Orientation of HOK in 40 kV/cm and 600 GW/cm²

Treat HOK as a rigid linear rotor with B = 8.099 GHz. A static field of 40 kV/cm acts on its dipole of 7.42 D, and a nonresonant laser of 600 GW/cm², polarized along that field, acts on its polarizability anisotropy of 0.5 Å³ (B3LYP/def2-TZVPPD). The coupling is 0.5034 GHz per D·kV/cm and 0.3163 GHz per Å³·GW/cm². In units of B, rounded, with constants dropped and nuclear spin ignored,

H = J² − 18.4 cos θ − 11.7 cos²θ,

where θ is the angle between axis and field. The angular momentum J has projection M = 3 on the field. Bound the lowest energy E in this sector, and its ⟨cos θ⟩. All claims are about this model, not about experiment.

Bounds, including derived ones and the tabulated min U and max U, are rounded outwards (lower ones down, upper ones up). Slacks come from the printed numbers.

Put c = cos θ and write the state's θ dependence as (1 − c²)^(3/2)f(c). Then H takes f to −(1 − c²)f″ + 8cf′ + (12 − 18.4c − 11.7c²)f. Dropping the derivatives gives E ≥ −18.10, from c = 1. The field-free state f = 1 has ⟨c⟩ = 0 and ⟨c²⟩ = 1/9, so E ≤ 10.700.

For f = exp(∫W dc) the local energy is

U = 12 − 18.4c − 11.7c² + 8cW − (1 − c²)(W′ + W²),

and Barta's inequalities put E between its least and greatest values on [−1, 1]. The least is concave in W, so finding a good polynomial W is a convex problem.

W = 2.3 gives U = 6.71 − 6.41c², with minima 0.30 at c = ±1.

W = 2.39 + 0.65c gives U = 5.6379 − 2.387c − 0.5604c² + 3.107c³ + 0.4225c⁴, with minima 4.780 at c = −1 and 4.711 at c = 0.54.

W = 2.5132 + 0.5784c − 0.2132c² gives U ≈ 5.10543 − 0.77527c + 0.55886c² + 1.0219c³ − 0.78254c⁴ − 0.24663c⁵ + 0.04545c⁶, with minima 4.9272 at c = −1, 4.9265 at c = 0.44 and 4.9272 at c = 1.

In the table, Ritz's upper bound uses a polynomial f of one degree more than W. Degree 25 gives E ≤ 4.96728537, which is 5.73 below the field-free state's energy. Slack is the distance from min U up to that bound, relative to 5.73. The moments are those of the dual optimum, an uncertified distribution on the lowest points of U.

degree of W | min U | slack | max U | Ritz | ⟨c⟩ | ⟨c²⟩ | time
0 | 0.3 | 81% | 6.8 | 7.0 | 0.000 | 1.000 | 30 ms
1 | 4.71 | 4.5% | 6.4 | 5.43 | 0.458 | 0.332 | 50 ms
2 | 4.926 | 0.72% | 5.48 | 5.040 | 0.478 | 0.298 | 70 ms
3 | 4.9652 | 0.036% | 5.040 | 4.9747 | 0.481 | 0.292 | 90 ms
5 | 4.9672773 | 0.00014% | 5.10 | 4.967314 | 0.481 | 0.292 | 200 ms

The state of degree 25 has ⟨c⟩ = 0.481 and ⟨c²⟩ = 0.292. Altogether 4.9672773 ≤ E ≤ 4.96728537, or about 40.23 GHz for HOK. Barta's lower bound is closer than Ritz's upper one at degree 1, 2, 3 and 5. The constant W = 18.4/8 would make U flat, and the bound exact, if the cos²θ coupling were W² ≈ 5.29 in place of 11.7.

E is concave in the coupling x = 18.4 of cos θ, with slope −⟨cos θ⟩. Lower bounds on either side (each from its own W), with the Ritz bound at x (rounded up), therefore enclose the slope. W of degree 0 gives E ≥ −1 at x = −11.6 and E ≥ −13 at 48.4, so (−1 − 5)/30 ≤ ⟨cos θ⟩ ≤ (5 + 13)/30, or −0.20 ≤ ⟨cos θ⟩ ≤ 0.60. W of degree 1 gives E ≥ 8.7 at x = 8.4 and E ≥ −0.3 at 28.4, so (8.7 − 5)/10 ≤ ⟨cos θ⟩ ≤ (5 + 0.3)/10, or 0.37 ≤ ⟨cos θ⟩ ≤ 0.53. W of degree 5 gives E ≥ 4.981701 at x = 18.37 and E ≥ 4.952843 at 18.43, so (4.981701 − 4.967286)/0.03 ≤ ⟨cos θ⟩ ≤ (4.967286 − 4.952843)/0.03, or 0.48050 ≤ ⟨cos θ⟩ ≤ 0.48144. The mean dipole of HOK along the field is between 3.5653 and 3.5723 D.

Gaps and ratios use the printed bounds unless stated. Intermediate decimals and uncertified values are each rounded from full precision. The final lower bound is the table's at degree 5.